When do the charges 3 and −5 bind the state (0,1,1)?

An electron in ℝ³ has H = −½Δ − 3/r_A + 5/r_B in atomic units, with A and B fixed R apart. In ξ = (r_A+r_B)/R and η = (r_B−r_A)/R, that state has axial angular momentum m = 1, no node in ξ and one node in η. We enclose the critical distance R* beyond which its energy E is negative.

Bounds are rounded outwards (lower ones down, upper ones up). Gaps and percentages come from the printed bounds, and the last table's shares are rounded down.

Far apart it is A's n = 3 parabolic state with n₁ = 0 and n₂ = 1, and E ≈ −1/2 + 5/R + 15/(2R²), whose first two terms cancel at R = 10. By scaling, a level once bound stays so as R grows. At zero energy, 2r_Ar_B·H splits into X = −∂(ξ²−1)∂ + 1/(ξ²−1) + 2Rξ and Y = −∂(1−η²)∂ + 1/(1−η²) − 8Rη. The state is bound exactly when X's lowest eigenvalue α and Y's second β have α + β < 0.
Put κ² = 4R and x = κ(ξ−1). Expand in Laguerre functions, f = √x e^(−x/2) Σ cₖLₖ⁽¹⁾(x), whose squared norms go as the binomials C(k+1,1). X is the diagonal κ(2k+2) + κ²/2 + ¼, plus D†D with D = x d/dx + ½, minus 0.5κ/(x+2κ). D†D is a sum of squares, Σ ¼C(k+1,1)[k·cₖ₋₁ − (k+2)cₖ₊₁]². The last term is −1/4 plus more squares, since f²x/(x+2κ) is the minimum of (f−d)² + xd²/(2κ) over a second series d with coefficients dₖ. On series Σ (2l+1)uₗPₗ⁽¹⁾(η) of associated Legendre functions, Y has the form Σ C(l+1,2)[(2l+1)(l²+l−8R)uₗ² + 8R(l+2)(uₗ−uₗ₊₁)²]. Dropping squares lowers every eigenvalue, setting coefficients to zero raises it, and the negative pivots of Gaussian elimination count a form's negative eigenvalues. Forms are shown rounded, but their pivots come from the exact ones.

Take κ = 6.4, so R = 10.24, and drop the squares that reach k ≥ 3 or l ≥ 12. X − 33 leaves a tail ≥ 38.6 and
0.28c₀² + 26.16c₁² + 77.64c₂² + 0.25(2c₁)² + 0.5(c₀ − 3c₂)² + 0.25(c₀ − d₀)² + 0.5(c₁ − d₁)² + 0.75(c₂ − d₂)² + 0.03906(d₀ − d₁)² + 0.1172(d₁ − d₂)²,
with the pivots 0.289 (d₀), 0.814 (c₀), 0.650 (d₁), 27.3 (c₁), 0.846 (d₂), 79.4 (c₂), so α ≥ 33. Y + 33 leaves a tail ≥ 107 and this matrix:
l | diagonal | to l+1 | pivot
1 | 105 | −245.8 | 105
2 | 585 | −983.0 | 9.78
3 | 1890 | −2458 | −96909
4 | 4770 | −4915 | 4832
5 | 10395 | −8602 | 5396
6 | 20475 | −13763 | 6762
7 | 37380 | −20644 | 9370
8 | 64260 | −29491 | 18778
9 | 105165 | −40550 | 58850
10 | 165165 | −54067 | 137224
11 | 180183 | – | 158880
With one negative pivot, β ≥ −33, so R* ≥ 10.24.

Take κ = 6.6, so R = 10.89, and zero the coefficients with k ≥ 3 or l ≥ 12. X − 36 leaves the form
−1.02c₀² + 24.36c₁² + 76.14c₂² + 0.25(2c₁)² + 0.5(c₀ − 3c₂)² + 0.75(2c₁)² + (3c₂)² + 0.25(c₀ − d₀)² + 0.5(c₁ − d₁)² + 0.75(c₂ − d₂)² + 0.03788(d₀ − d₁)² + 0.1136(d₁ − d₂)² + 0.2273d₂²,
with the pivots 0.288 (d₀), −0.487 (c₀), 0.649 (d₁), 28.5 (c₁), 1.07 (d₂), 94.5 (c₂), so α < 36. Y + 36 leaves this matrix:
l | diagonal | to l+1 | pivot
1 | 114 | −261.4 | 114
2 | 630 | −1045 | 30.8
3 | 2016 | −2614 | −33472
4 | 5040 | −5227 | 5244
5 | 10890 | −9148 | 5680
6 | 21294 | −14636 | 6561
7 | 38640 | −21954 | 5989
8 | 66096 | −31363 | −14378
9 | 107730 | −43124 | 176141
10 | 168630 | −57499 | 158072
11 | 255024 | – | 234108
With 2 negative pivots, β < −36, so R* < 10.89.

With R tuned, longer cuts close in on R*:
Laguerre terms | Legendre terms | R* ≥ | R* < | gap/R* | time
2 | 3 | 4.80 | none | – | 5 ms
2 | 5 | 7.7 | 18.1 | 98% | 6 ms
2 | 7 | 9.4 | 11.0 | 15% | 6 ms
2 | 9 | 10.39 | 10.61 | 2.1% | 5 ms
3 | 11 | 10.5897 | 10.5911 | 0.013% | 8 ms
4 | 13 | 10.59002 | 10.59098 | 0.0091% | 10 ms
6 | 13 | 10.5908936 | 10.5909033 | 9.2×10⁻⁵% | 10 ms
The estimate 10 was 5.6% too small.

Past 10.6, separation at E < 0 encloses the energy:
R | E | share of −1/2, at least | large-R series
12 | [−0.0548, −0.0547] | 10% | −0.0313
14 | [−0.118, −0.117] | 23% | −0.105
17 | [−0.186, −0.185] | 37% | −0.180
21 | [−0.248, −0.247] | 49% | −0.245
32 | [−0.337, −0.336] | 67% | −0.336
53 | [−0.404, −0.403] | 80% | −0.403